Using the spin of an open shell in a 2-RDM bound: 7 electrons in 7 orbitals of the radical F[SiH]1[CH]C1

The radical C₂H₄FSi (SMILES F[SiH]1[CH]C1, with its heavy atoms numbered from the left). Bond lengths in Å: F–Si 1.62; Si–C3 1.82; C3–H6 1.08. We keep 7 electrons in 7 localized ROHF/6-31G* orbitals of the doublet, and freeze the other 32. Filled in the mean field: 1 = σ(F–Si), 2 = σ(C3–H6), 3 = σ(Si–C3). Half filled: 4 = sp(C3). Empty: 5 = σ*(F–Si), 6 = σ*(Si–C3), 7 = σ*(C3–H6).

H = Σ h_pq E_pq + ½ Σ (pq|rs)(E_pq E_rs − δ_qr E_ps), where E_pq = a_p†a_q + b_p†b_q, and a and b annihilate up and down electrons. Our bounds are for this finite model, defined by these rounded integrals, with h_pq = h_qp, (pq|rs) = (qp|rs) = (rs|pq) and all others zero. Repulsion integrals under 15 were replaced by their mean field. All energies are in millihartree.
h11 = −3221, h22 = −2911, h33 = −2838, h44 = −2394, h55 = −1814, h66 = −2154, h77 = −1999, h12 = −2, h13 = −29, h14 = −21, h15 = −125, h16 = 9, h23 = −131, h24 = −23, h25 = −25, h26 = 49, h27 = −255, h34 = 20, h35 = 44, h36 = 280, h37 = −59, h45 = 59, h46 = −50, h47 = 9, h56 = 127, h57 = 54, h67 = 31
(11|11) = 968, (11|22) = 176, (11|33) = 247, (11|44) = 199, (11|55) = 495, (11|66) = 298, (11|77) = 174, (22|22) = 695, (22|33) = 385, (22|44) = 427, (22|55) = 208, (22|66) = 365, (22|77) = 645, (33|33) = 589, (33|44) = 427, (33|55) = 304, (33|66) = 480, (33|77) = 392, (44|44) = 486, (44|55) = 243, (44|66) = 384, (44|77) = 425, (55|55) = 384, (55|66) = 316, (55|77) = 208, (66|66) = 446, (66|77) = 368, (77|77) = 650
(15|15) = 92, (23|23) = 16, (24|24) = 33, (26|26) = 19, (27|27) = 155, (34|34) = 44, (36|36) = 105, (37|37) = 19, (45|45) = 15, (46|46) = 28, (47|47) = 24, (56|56) = 25, (67|67) = 18
(11|14) = 22, (11|15) = 170, (11|16) = −39, (11|34) = −28, (11|35) = −22, (11|36) = 44, (11|45) = 28, (11|46) = −32, (11|56) = −40, (22|23) = 17, (22|25) = 25, (22|36) = −101, (22|37) = 29, (22|45) = −39, (22|46) = 46, (22|47) = 18, (33|15) = −23, (33|16) = 15, (33|23) = 17, (33|26) = −25, (33|27) = 86, (33|36) = −75, (33|45) = −19, (33|47) = −22, (44|24) = 23, (44|27) = 93, (44|34) = 37, (44|36) = −91, (44|45) = −47, (44|46) = 29, (44|67) = 17, (55|15) = 29, (55|27) = 25, (55|34) = −17, (55|36) = 34, (55|45) = 16, (55|46) = −22, (66|15) = −16, (66|26) = −16, (66|27) = 81, (66|36) = −53, (77|25) = 22, (77|36) = −107, (77|37) = 22, (77|45) = −40, (77|46) = 42
(15|16) = −16, (24|34) = 18, (24|47) = 21, (26|67) = 15, (27|36) = −42, (27|45) = −15, (34|36) = −23, (36|45) = 26, (36|46) = −25, (37|67) = −15

How cheaply can we narrow the window on the energy E of the lowest doublet, and how much comes from its spin alone? The variational 2-RDM (two-electron reduced density matrix) lower bound, or bootstrap, is a semidefinite program. Its unknowns are the one- and two-body moments (expectation values), and it minimizes ⟨H⟩ under conditions that the true state meets. The moments that it finds, the minimizer, need not be those of any state. They can be taken real, and averaged over spin rotations. For an open shell, averaging over rotations makes the program smaller but the bound weaker. We start with the sum rules ⟨N⟩ = 7, ⟨E_pq N⟩ = 7⟨E_pq⟩ and ⟨S²⟩ = ¾, and with ⟨O†O⟩ ≥ 0 for every O that removes two electrons (the P condition), adds two (Q) or moves one (G). Our plan from the start is to take the state with Sz = S in place of the average over rotations. In the first step we compare that with some cheap conditions, and then we set a target for the gap. At each later step we try further conditions, going on to larger ones, up to a limit, if none gains much. We shortlist them by their results, and from that list keep the cheapest that meets the target, or else the cheapest that gains at least two thirds as much as the best.

For orbital 1, say, α1 = a1†a1, β1 = b1†b1, α1′ = 1 − α1, n1 = E11, m1 = 2 − n1, S1 is its spin, and z1, s1 and d1 project on zero, single and double occupation. A configuration lists the number of electrons in each orbital. The upper bound comes from a trial state, here the lowest doublet eigenvector, at −12885.44. Its main configurations, with their weights rounded down, are 2221000 97.8%, 2021002 0.70%, 2201020 0.64%, 2111011 0.15%, 2121001 0.12%, 0221200 0.12%. Numbers are computed in floating point unless they are called proved. Proved bounds are rounded outwards. Unproved energies and gains can be off by 1 in their last digit, as we round them so that they add up. Working uses the printed numbers, an expectation value given without working uses the unrounded moments, and a 0 may be a small number rounded.

Step 1. P, Q and G give −12890.49, which leaves a gap of 5.05. We show a few of the moments, rounded, in units of 10⁻⁴. We mostly pick ones that differ a lot from the trial state's, or that a test below depends on.
moment | meaning | trial state | minimizer
m1m3 | holes in σ(F–Si) times holes in σ(Si–C3) | 1 | 70
m1n5 | holes in σ(F–Si) times electrons in σ*(F–Si) | 53 | 74
m3n7 | holes in σ(Si–C3) times electrons in σ*(C3–H6) | 23 | 125
n6n7 | electrons in σ*(Si–C3) times electrons in σ*(C3–H6) | 19 | 122
S3·S4 | spin correlation of σ(Si–C3) and sp(C3) | 0 | 14
S4·S6 | spin correlation of sp(C3) and σ*(Si–C3) | 0 | 18
E72 | an electron from σ(C3–H6) to σ*(C3–H6) | 22 | 25
Against the trial state, the minimizer changes the terms of H that move no electrons by +6.0. Among the others, it saves most on moving an electron from σ(C3–H6) to σ*(C3–H6) (−2.0), then a pair from σ(C3–H6) to σ*(C3–H6) (−1.7), then two electrons from σ(Si–C3) and sp(C3) to σ*(F–Si) and σ*(Si–C3) (−1.3).

In this step we search separately for inequalities that involve the total spin, and reserve up to two numbered tests for them, even if other kinds of test promise more. To find the other numbered tests, we scan thousands of simple inequalities and equations at the minimizer, and pick a few that it breaks, favouring short ones with a large estimated gain. For contrast, we sometimes add one that it meets.

(1) Let T = S3 + S6, the spin of σ(Si–C3) and σ*(Si–C3), and R = S − T. They must couple to spin ½, so T·S = ½(S² + T² − R²) is 0 if T² = 0, and otherwise has these ranges: T² = ¾, −¼ to ¾; T² = 2, −½ to 1. So T² − T·S ≥ 0.
⟨T·R⟩ = ⟨S1·S3 + S2·S3 + S3·S4 + S3·S5 + S3·S7 + S1·S6 + S2·S6 + S4·S6 + S5·S6 + S6·S7⟩ = 0 + (−7) + 14 + (−1) + 4 + 0 + 5 + 18 + (−1) + (−3) = 29
With T·S = T² + T·R, ⟨T² − T·S⟩ = ⟨−T·R⟩ = −29, which is impossible. The trial state gives 3.

(2) While sp(C3) holds one electron, the other orbitals have spin 0 or 1, to make ½ in all. Then S4·S = ½(S² + S4² − (S − S4)²) is ¾ or −¼. So S4·S ≤ ¾ s4.
⟨S4·S⟩ = ⟨¾ s4 + S1·S4 + S2·S4 + S3·S4 + S4·S5 + S4·S6 + S4·S7⟩ = ¾(9963) + 6 + (−5) + 14 + (−12) + 18 + (−11) ≈ 7482
⟨¾ s4 − S4·S⟩ = ¾(9963) − 7482 = −9.75, which is impossible. The trial state gives 13.8. Mixing in 9.75/23.55 ≈ 41% of the trial state would repair it, so alone it can close at most that much of the gap.

(3) An odd number of electrons in σ(F–Si), σ(Si–C3) and σ*(F–Si) leaves a net spin. With Y = m1 − m3 − n5 + 1 and T = S1 + S3 + S5, Y + 2Tz is odd, so its square is at least 1, and averaging over rotations gives 3Y² + 4T² ≥ 3.
⟨Y²⟩ = ⟨1 + 3 m1 − m3 − n5 + 2 z1 + 2 z3 + 2 d5 − 2 m1m3 − 2 m1n5 + 2 m3n5⟩ = 10000 + 3(37) − 233 − 46 + 2(18) + 2(93) + 2(19) − 2(70) − 2(74) + 2(42) = 9888
⟨T²⟩ = ⟨¾ s1 + ¾ s3 + ¾ s5 + 2 S1·S3 + 2 S1·S5 + 2 S3·S5⟩ = ¾(1) + ¾(47) + ¾(7) + 2(0) + 2(0) + 2(−1) ≈ 39
⟨3Y² + 4T² − 3⟩ = 3(9888) + 4(39) − 30000 = −180, which is impossible. The trial state gives 82. So alone it can close at most 180/262 ≈ 69% of the gap.

Erdahl's T2 condition is ⟨O†O + OO†⟩ ≥ 0 for any sum O of products of a creator followed by two annihilators. The three-body terms cancel. Braces limit O to some orbitals. Three sets in braces give the orbitals for each of O's three factors. Doublet or quartet limits O to that spin. We can ask that a few orbitals have a positive reduced density matrix, with only the electron numbers and spins that the other orbitals can complete. Its higher moments are new unknowns, shared with any other condition on those orbitals.
A condition's cost is its number of Lagrange multipliers: one for an equation or inequality, and r(r + 1)/2 for each spin block with r rows, which makes 3724 for P, Q and G. Its least eigenvalue is that of its matrix at the current minimizer, in the moments' units, with a row for each distinct product of operators. Its gain is the rise in the bound when we add it and solve again. A density matrix has a row for each allowed state. Higher moments are chosen to make the least eigenvalue as large as possible, even where kept conditions share them.
Instead of averaging over rotations, we can take the member |ψ⟩ of the multiplet with Sz = S. Its up and down moments are then separate unknowns, the sum rules say that N↑ − 4, N↓ − 3 and S₊ = Σ a_p†b_p annihilate it, and each block has one change in Sz instead of one spin.
To search for good orbitals for a type of condition, we estimate the gains of many choices, solve with up to three of the most promising, and list the best. Other candidates may just take the orbitals of a numbered test. In all we solve with 18 conditions, and list 11.
condition | cost | least eigenvalue | gain
(1) alone | 1 | – | 0.12
(3) alone | 1 | – | 0.12
(2) alone | 1 | – | 0.05
(2) for every choice of orbitals | 7 | – | 0.05
(1) for every choice of orbitals | 21 | – | 0.19
(3) for every choice of orbitals | 105 | – | 0.12
T2 on {2,4,7} | 423 | −57 | 1.58
density matrix of {2,3,4,7} | 943 | −1.2 | 2.76
quartet T2 on {2,3,4,6,7} | 1275 | −29 | 1.93
T2 on {2,3,4,6,7}†{2,7}{2,3,4} | 1865 | −59 | 2.14
P, Q and G for Sz = S | 10675 | – | 3.09
Taking Sz = S gains most in this table, but we put a low cap on the others' cost. Adding all of T1 instead, as defined below, would gain 4.06 at a cost of 6958. As planned, we take Sz = S from now on, and the gap falls to 1.96. We set a target of 0.5.

Step 2.
moment | meaning | trial state | minimizer
m1n6 | holes in σ(F–Si) times electrons in σ*(Si–C3) | 3 | 58
m2n7 | holes in σ(C3–H6) times electrons in σ*(C3–H6) | 318 | 344
α3 − β3 | spin density of σ(Si–C3) | 11 | 16
α4 − β4 | spin density of sp(C3) | 9952 | 9942
E51² | a pair from σ(F–Si) to σ*(F–Si) | −712 | −780

T1 is like T2, but for products of three annihilators. The negative eigenvalues of the whole T1 matrix, over spin orbitals, add up to −594 in those units, with most weight on products of the orbitals 156 (10%), 237 (7%), 247 (5%) and 166 (4%). Those of T2 add up to −2778, led by 6†27 (3%), 3†16 (3%), 2†36 (2%) and 7†27 (2%).

(4) In a doublet, the spins of σ(C3–H6) and σ*(C3–H6) are correlated equally along every axis, since 3 S2z S7z − S2·S7 has spin 2, which can't couple ½ to ½.
⟨3 S2z S7z − S2·S7⟩ = ⟨−½ α2′α7 + ½ β2′α7 + ½ α2′β7 + a2†b7†b2a7 − ½ β2′β7⟩ = −½(90) + ½(89) + ½(77) + 3 − ½(88) = −3, which is impossible.

(5) This tests the amplitude for moving a pair from σ(C3–H6) to σ(Si–C3) with the T1 operators u = a2b2a7 and v = a3b3a7, writing (u,v) for ⟨u†v + vu†⟩.
(u,u) = ⟨α2β2α7 + α2′β2′α7′⟩ = ⟨α7 + α2′β2′ − α2′α7 − β2′α7⟩ = 99 + 80 − 90 − 89 = 0
(v,v) = ⟨α3β3α7 + α3′β3′α7′⟩ = ⟨α7 + α3′β3′ − α3′α7 − β3′α7⟩ = 99 + 80 − 23 − 27 = 129
(u,v) = ⟨a3†b3†b2a2⟩ = 38
For O = 5u − v, (O,O) = 25(0) + 129 − 10(38) = −251, which is impossible. The trial state gives 63. So alone it can close at most 251/314 ≈ 80% of the gap.

T2′ extends T2 by letting each of its two squares add its own single annihilators, on any of the same orbitals, to O. Spin-resolved P, Q and G count only the part of O|ψ⟩ whose spin equals its Sz = M ≥ 0. With O′ = [S₊, O] and O″ = [S₊, O′], its squared norm is ⟨O†O⟩ − ⟨O′†O′⟩/(2M + 2) + ⟨O″†O″⟩/(2(2M + 2)(2M + 3)). The quadrupole sum rules say that all two-body operators of spin 2 have zero expectation in a doublet.
We solve with 16 conditions, and list 11.
condition | cost | least eigenvalue | gain
(5) alone | 1 | – | 0.17
T1 on {2,3,7} | 92 | −11 | 0.30
(5) for every choice of orbitals | 210 | – | 0.28
T2′ on {1,6} | 216 | −0.46 | 0.00
quadrupole sum rules | 231 | – | 0.19
density matrix of {2,3,7} | 232 | – | 0.50
T2 on {3,6,7}†{2,6,7}{2,6,7} | 1422 | −17 | 0.35
spin-resolved Q | 1456 | −2.3 | 0.02
spin-resolved P | 1456 | −4.0 | 0.04
T1 on {2,3}{4,6,7}{2,3,6,7} | 1496 | −14 | 0.83
spin-resolved G | 6076 | −19 | 0.45
We keep T1 on {2,3}{4,6,7}{2,3,6,7}, and the gap falls to 1.13.

Step 3. The unit is now 10⁻⁵.
moment | meaning | trial state | minimizer
m1m3 | holes in σ(F–Si) times holes in σ(Si–C3) | 6 | 464
m1n6 | holes in σ(F–Si) times electrons in σ*(Si–C3) | 27 | 480
α4 − β4 | spin density of sp(C3) | 99523 | 99457
α5 − β5 | spin density of σ*(F–Si) | 127 | 85
E51² | a pair from σ(F–Si) to σ*(F–Si) | −7125 | −7801

The negative eigenvalues of T1 add up to −3812, led by 156 (10%), 135 (6%), 125 (5%) and 345 (5%). Those of T2 add up to −18108, led by 3†16 (4%), 6†35 (3%), 3†15 (2%) and 5†56 (2%).

(6) X = n5 − m1, the electrons in σ(F–Si) and σ*(F–Si) less 2, takes integer values, so X² ≥ X.
⟨X⟩ = ⟨n5 − m1⟩ = 94
⟨X²⟩ = ⟨α1′ + β1′ + α5 + β5 + 2 α1′β1′ − 2 α1′α5 − 2 β1′α5 − 2 α1′β5 − 2 β1′β5 + 2 α5β5⟩ = 107
⟨½X(X − 1)⟩ = ½(107) − ½(94) = 6.5, so it holds. The trial state gives 11.6.

(7) This tests the amplitude for moving an electron from sp(C3) to σ*(F–Si) with the T1 operators u = b1b5a6, v = b1b4a6 and w = b1a6b6.
(u,u) = ⟨β1β5α6 + β1′β5′α6′⟩ = ⟨β1′ − β1′β5 − β1′α6 + β5α6⟩ = 169 − 161 − 145 + 131 = −6, which is already impossible
(v,v) = ⟨β1β4α6 + β1′β4′α6′⟩ = ⟨β1′ − β1′β4 − β1′α6 + β4α6⟩ = 169 − 81 − 145 + 142 = 85
(w,w) = ⟨β1α6β6 + β1′α6′β6′⟩ = ⟨β1′ − β1′α6 − β1′β6 + α6β6⟩ = 169 − 145 − 107 + 796 = 713
(u,v) = ⟨−b5†b4β1′ + b5†b4α6⟩ = −(−3) + (−34) = −31
(u,w) = ⟨b6†b5β1′ − b6†b5α6⟩ = −20 − (−76) = 56
(v,w) = ⟨b6†b4β1′ − b6†b4α6⟩ = −26 − (−197) = 171
For O = 6u + 3v − w, (O,O) = 36(−6) + 9(85) + 713 + 36(−31) − 12(56) − 6(171) = −1552, which is impossible. The trial state gives 1805.

We solve with 17 conditions, and list 12.
condition | cost | least eigenvalue | gain
(6) alone | 1 | – | 0.00
T1 on {1}{6}{4,5,6} | 62 | −52 | 0.03
T2′ on {1,6} | 216 | −16 | 0.01
quadrupole sum rules | 231 | – | 0.06
density matrix of {1,5,6} | 232 | – | 0.24
density matrix of {2,3,7} | 232 | – | 0.02
T1 on {4}{3,4,5}{2,3,4,6} | 450 | −80 | 0.14
T1 on {3,4,5,6} | 620 | −100 | 0.17
T2 on {1,3,4,5,6}†{1}{1,5,6} | 1370 | −77 | 0.14
spin-resolved Q | 1456 | −16 | 0.01
spin-resolved P | 1456 | −28 | 0.02
spin-resolved G | 6076 | −122 | 0.25
The last addition has cut the gain of the density matrix of {2,3,7} from 0.50 to 0.02. We keep the density matrix of {1,5,6}, and the gap falls to 0.89.

Step 4.
moment | meaning | trial state | minimizer
m1n5 | holes in σ(F–Si) times electrons in σ*(F–Si) | 533 | 591
m3n5 | holes in σ(Si–C3) times electrons in σ*(F–Si) | 115 | 234
n5n7 | electrons in σ*(F–Si) times electrons in σ*(C3–H6) | 22 | 292
α4 − β4 | spin density of sp(C3) | 99523 | 99476
α5 − β5 | spin density of σ*(F–Si) | 127 | 89
Against the trial state, the minimizer changes the terms of H that move no electrons by +1.71. Among the others, it saves most on moving two electrons from σ(Si–C3) and sp(C3) to σ*(F–Si) and σ*(Si–C3) (−0.41), then a pair from σ(F–Si) to σ*(F–Si) (−0.32), then an electron from σ(C3–H6) to σ*(C3–H6) (−0.31).

The negative eigenvalues of T1 add up to −2587, led by 135 (10%), 467 (9%), 446 (6%) and 456 (5%). Those of T2 add up to −12246, led by 6†15 (2%), 2†46 (2%), 5†56 (2%) and 5†35 (2%).

(8) This tests the amplitude for moving two electrons from σ(Si–C3) and σ*(F–Si) to sp(C3) and σ*(Si–C3) with the T2 operators u = b6†a1a5, v = b3†a1a4 and w = b3†a1a5.
(u,u) = ⟨α1α5β6′ + α1′α5′β6⟩ = ⟨α5 − α1′α5 + α1′β6 − α5β6⟩ = 246 − 150 + 11 − 82 = 25
(v,v) = ⟨α1β3′α4 + α1′β3α4′⟩ = ⟨α1′ − α1′β3′ − α1′α4 + β3′α4⟩ = 156 − 35 − 70 + 854 = 905
(w,w) = ⟨α1β3′α5 + α1′β3α5′⟩ = ⟨α1′ − α1′β3′ − α1′α5 + β3′α5⟩ = 156 − 35 − 150 + 103 = 74
(u,v) = ⟨−a4†b6†b3a5⟩ = −243
(u,w) = ⟨b6†b3α1′ − b6†b3α5⟩ = −3 − (−46) = 43
(v,w) = ⟨−a5†a4α1′ + a5†a4β3′⟩ = −1 + (−28) = −29
For O = 4u + v − w, (O,O) = 16(25) + 905 + 74 + 8(−243) − 8(43) − 2(−29) = −851, which is impossible. The trial state gives 259.

(9) This tests the amplitude for moving two electrons from σ(Si–C3) and σ*(F–Si) to sp(C3) and σ*(Si–C3) with the T1 operators u = a1b3a5, v = a1a4b6, w = a1b4a5 and x = a1a5b6.
(u,u) = ⟨α1β3α5 + α1′β3′α5′⟩ = ⟨α5 + α1′β3′ − α1′α5 − β3′α5⟩ = 28
(v,v) = ⟨α1α4β6 + α1′α4′β6′⟩ = ⟨α1′ − α1′α4 − α1′β6 + α4β6⟩ = 833
(w,w) = ⟨α1β4α5 + α1′β4′α5′⟩ = ⟨α1′ − α1′β4 − α1′α5 + β4α5⟩ = 28
(x,x) = ⟨α1α5β6 + α1′α5′β6′⟩ = ⟨α1′ − α1′α5 − α1′β6 + α5β6⟩ = 76
(u,v) = ⟨−a4†b6†b3a5⟩ = −243
(u,w) = ⟨−b4†b3α1′ + b4†b3α5⟩ = 4
(u,x) = ⟨b6†b3α1′ − b6†b3α5⟩ = 43
(v,w) = ⟨−a4†b6†b4a5⟩ = 24
(v,x) = ⟨−a5†a4α1′ + a5†a4β6⟩ = −44
(w,x) = ⟨b6†b4α1′ − b6†b4α5⟩ = −24
For O = 4u + v − w − x, (O,O) = 16(28) + 833 + 28 + 76 + 8(−243) − 8(4) − 8(43) − 2(24) − 2(−44) + 2(−24) = −943, which is impossible. The trial state gives 193. So alone it can close at most 943/1136 ≈ 83% of the gap.

A triangle inequality says that the probabilities of an occupation pattern on three spin orbitals and of its opposite have a nonnegative sum.
We solve with 18 conditions, and list 12. From a long list like this one we also drop some at random, but never the best of all.
condition | cost | least eigenvalue | gain
(9) alone | 1 | – | 0.03
(8) with any coefficients | 6 | −47 | 0.04
(9) with any coefficients | 10 | −50 | 0.04
T1 on {4,5,6} | 92 | −51 | 0.01
quadrupole sum rules | 231 | – | 0.05
density matrix of {1,4,5} | 232 | – | 0.12
T1 on {1,4}{3,4,5}{1,3,4,6} | 1422 | −88 | 0.17
spin-resolved Q | 1456 | −13 | 0.00
spin-resolved P | 1456 | −22 | 0.01
all triangle inequalities | 1456 | −11 | 0.00
T2 on {3,6,7}†{1}{2,4,5,7} | 1488 | −62 | 0.08
spin-resolved G | 6076 | −120 | 0.24
We keep T1 on {1,4}{3,4,5}{1,3,4,6}, and the gap falls to 0.72.

Step 5.
moment | meaning | trial state | minimizer
m3n6 | holes in σ(Si–C3) times electrons in σ*(Si–C3) | 3178 | 3333
n5n7 | electrons in σ*(F–Si) times electrons in σ*(C3–H6) | 22 | 288
α3 − β3 | spin density of σ(Si–C3) | 114 | 142
α4 − β4 | spin density of sp(C3) | 99523 | 99436
E51² | a pair from σ(F–Si) to σ*(F–Si) | −7125 | −7338

The negative eigenvalues of T1 add up to −1989, led by 467 (8%), 356 (6%), 125 (5%) and 247 (5%). Those of T2 add up to −9518, led by 7†27 (2%), 2†46 (2%), 6†36 (2%) and 2†47 (2%).

(10) This tests the amplitude for moving an electron from sp(C3) to σ*(F–Si) with the T1 operators u = a3a5a6 and v = a3a4a6.
(u,u) = ⟨α3α5α6 + α3′α5′α6′⟩ = ⟨α3′ − α3′α5 − α3′α6 + α5α6⟩ = 901 − 74 − 885 + 58 = 0
(v,v) = ⟨α3α4α6 + α3′α4′α6′⟩ = ⟨α3′ − α3′α4 − α3′α6 + α4α6⟩ = 901 − 824 − 885 + 836 = 28
(u,v) = ⟨−a5†a4α3′ + a5†a4α6⟩ = −(−32) + (−59) = −27
For O = 2u + v, (O,O) = 4(0) + 28 + 4(−27) = −80, which is impossible. The trial state gives 60. So alone it can close at most 80/140 ≈ 57% of the gap.

We solve with 27 conditions, and list 12.
condition | cost | least eigenvalue | gain
(10) alone | 1 | – | 0.01
quadrupole sum rules | 231 | – | 0.05
T1 on {3,4,5,6} | 620 | −22 | 0.03
density matrices of {1,4,5}, {2,3,7}, {2,4,7} and {2,5,7} | 928 | – | 0.11
T2 on {2,4,5}†{2,7}{2,4,7} | 1212 | −47 | 0.03
T1 on {4,6}{3,4,5}{3,4,6,7} | 1422 | −32 | 0.07
spin-resolved P | 1456 | −11 | 0.01
spin-resolved Q | 1456 | −7.6 | 0.01
T2′ on {2,5,7} | 1896 | −33 | 0.01
T1 on {2,3,4,6,7} | 2660 | −46 | 0.15
spin-resolved G | 6076 | −83 | 0.13
T1 on {2,3,4,5,6,7} | 8610 | −81 | 0.40
We keep T1 on {2,3,4,5,6,7}, and the gap falls to 0.32.

That meets the target. All three spin-resolved conditions and the quadrupole sum rules, in place of our additions, would leave 1.42. Leaving out each addition in turn would lose 0.00, 0.10, 0.02 and 0.40. So T1 on {2,3}{4,6,7}{2,3,6,7}, the costliest that the target can spare, could now be dropped, which would save 1496 and leave a gap of 0.32. For comparison, P, Q and G for Sz = S would leave 0.33 with all of T1 at a cost of 23016, or 0.02 with all of T2′ at a cost of 276276.

For the conditions that we kept, the Lagrange multipliers write H as a constant plus terms with nonnegative expectation values (a sum-of-squares certificate, too long to print). Rounding them and the trial state, checking in exact arithmetic and rounding the result outwards proves −12885.77 ≤ E ≤ −12885.44.
Evaluating the certificate in the trial state shows where the remaining gap is, rounded so as to add up: 0.01 in P, 0.01 in Q, 0.16 in G, 0.01 in the density matrix of {1,5,6}, 0.01 in T1 on {1,4}{3,4,5}{1,3,4,6} and 0.12 in T1 on {2,3,4,5,6,7}. The other condition has under 0.01.